Weighted clusters for the spin-1 Heisenberg model on the bond-decorated kagome lattice

Spins 1 sit on the infinite kagome lattice with an extra site on every bond. Its 2D cell has nine sites (A1 to A3, B1 to B6), and B2(0,−1) is B2 shifted by (0,−1) cells. Each cell's twelve bonds are equivalent, with J = 1: A1–B1, A1–B2, A1–B4, A1–B5, A2–B1, A2–B2(0,−1), A2–B3, A2–B6(−1,0), A3–B3, A3–B4, A3–B5(1,−1), A3–B6.
H = Σ J Sᵢ·Sⱼ counts each bond once, with ħ = 1. Bound the ground-state energy per site, e.

Bounds are rounded outwards (lower ones down, upper ones up). Unless stated otherwise, gaps and percentages come from the printed numbers.

Let c be the mean of ⟨S·S⟩ over the bonds. Then e = (4/3)c. Adding angular momenta shows 4c ≥ −5 on a four-arm star (A1, B1, B2, B4, B5). Multiplying by 1/3 gives e ≥ −1.6667.

Any state bounds e from above. These repeat a unit along the given cell vectors, perhaps with commuting or disjoint gates on top, so that interval arithmetic can evaluate them on the infinite lattice.
optimized unit | repeated by | e ≤
nine unentangled spins | (1,0) (0,1) | −1.3333
nine spins with 12 commuting gates exp(−iθSᶻSᶻ), one a bond, in local axes | (1,0) (0,1) | −1.5732
one 10-site, one 9-site and one 8-site cluster | (1,1) (1,−2) | −1.5393
one 9-site cluster joined by two 3-site gates | (1,0) (0,1) | −1.6103

For Anderson's cluster bound, spread one cell's total coupling, 12 for c, over the matching terms in a cluster, to make an operator W. Averaged over its symmetry copies, ⟨W⟩ = 9e in the ground state, so e ≥ λ/9 for its lowest eigenvalue λ. The weights can be tuned, and other terms added with weights that cancel over equivalent places, since neither changes that average. These are six of 44 clusters tried with tuned weights, each the best trade-off of bound and simplicity in its size range, except III, picked as a weaker contrast:
I, A1 with three of its four neighbours: A1, B1, B2, B4
II, A1 with its four neighbours: A1, B1, B2, B4, B5
III, a hexagon: A1, B1, A2, B3, A3, B4
IV, A1 with its four neighbours and two further sites: A1, B1, B2, B4, B5, A2, A2(0,1)
V, a bond with its four neighbours and two further sites: A1, B1, B4, B5, A2, B2, B3, B6(−1,0)
VI, B1 with its two neighbours and seven further sites: B1, A1, A2, B3, B4, A3, B5, B6(−1,0), B2, B2(0,−1)

The table has certified lower bounds on e, with the number of free weights in brackets. The gap is from a row's best bound to the best trial state's energy, relative to that energy's magnitude, 1.6103.
cluster | sites | bonds | equal weights | tuned weights | added pair terms | added four-site terms | gap | seconds
I | 4 | 3 | −1.7778 | −1.7778 (2) | −1.7778 (4) | none free | 10% | <0.1
II | 5 | 4 | −1.6667 | none free | none free | none free | 3.5% | <0.1
III | 6 | 6 | −1.9150 | none free | none free | none free | 19% | <0.1
IV | 7 | 6 | −1.8171 | −1.6667 (2) | −1.6667 (6) | −1.6667 (9) | 3.5% | 0.3
V | 8 | 7 | −1.6961 | −1.6629 (6) | −1.6408 (34) | −1.6406 (105) | 1.9% | 39
VI | 10 | 10 | −1.6832 | −1.6485 (4) | −1.6286 (26) | not run | 1.1% | 27
On VI, tuned weights close 48% of the gap from −1.6832 and added pair terms 27%. The 5 sites of II beat the 6 of III by 0.2483.

Number the sites of VI from 1 to 10. Each row's terms share its weight evenly.
for | terms | equal weight | mean in a ground state of that W | tuned weight
c | 1–2, 1–3 | 2.4 | −1.183 | 3.6
c | 2–5, 3–4 | 2.4 | −1.130 | 2.8
c | 2–7, 3–8 | 2.4 | −1.282 | 2.7
c | 2–9, 3–10 | 2.4 | −1.282 | 2.6
c | 4–6, 5–6 | 2.4 | −1.435 | 0.3
Equal weights let c be −1.435 on 4–6 but −1.130 on the equivalent 2–5. Tuning gives these two terms the weights 0.15 and 1.4, and both means become −1.236 in a mixture of the tuned W's lowest states. For total Sᶻ = 2, 3, 4, 5, 6, W's lowest levels are −14.8368, −14.8368, −14.8368, −14.5595, −14.2014, and no other sector goes below the least of them. With these rounded weights, interval Cholesky factorization proves W ≥ −14.8368, so e ≥ −1.6486. The table's −1.6485 comes from a separate certificate, with the weights tuned to seven decimals.

That optimum still tells apart operators that the lattice makes equivalent. Added terms equalize the sets (a), (b) and (c) in turn, each the best of up to four tried, using four of the 22 further free weights.
set | added terms | mean just before its turn | weight
(a) | S·S on 2–8, 3–7 | −0.796 | 0.19
(a) | S·S on 6–9, 6–10 | −1.067 | −0.19
(b) | S·S on 2–10, 3–9 | −0.796 | 0.19
(b) | S·S on 6–7, 6–8 | −1.046 | −0.19
(c) | S·S on 1–4, 1–5 | 0.935 | 0.5
(c) | S·S on 4–5 | 0.915 | −1.8
(c) | S·S on 7–9, 8–10 | 1.000 | 1.3
The five earlier weights are now 3.02, 3.32, 2.63, 2.63, 0.4. With this rounding, W ≥ −14.6688, so e ≥ −1.6299, a gain of 0.0187. With unrounded weights, the three steps bring 30%, 15% and 55% of the gain. The table's −1.6286 comes from a separate certificate, with all 26 free weights tuned to seven decimals.

The best lower bound is the table's entry for VI with added pair terms, whose certificate isn't printed. So −1.6286 ≤ e ≤ −1.6103, which is 0.2770 to 0.2953 below the unentangled state's −1.3333. Quantum Monte Carlo on 900 sites at temperature 1/20 gives an uncertified −1.6142 ± 0.0002, 79% of the way from the lower bound to the upper.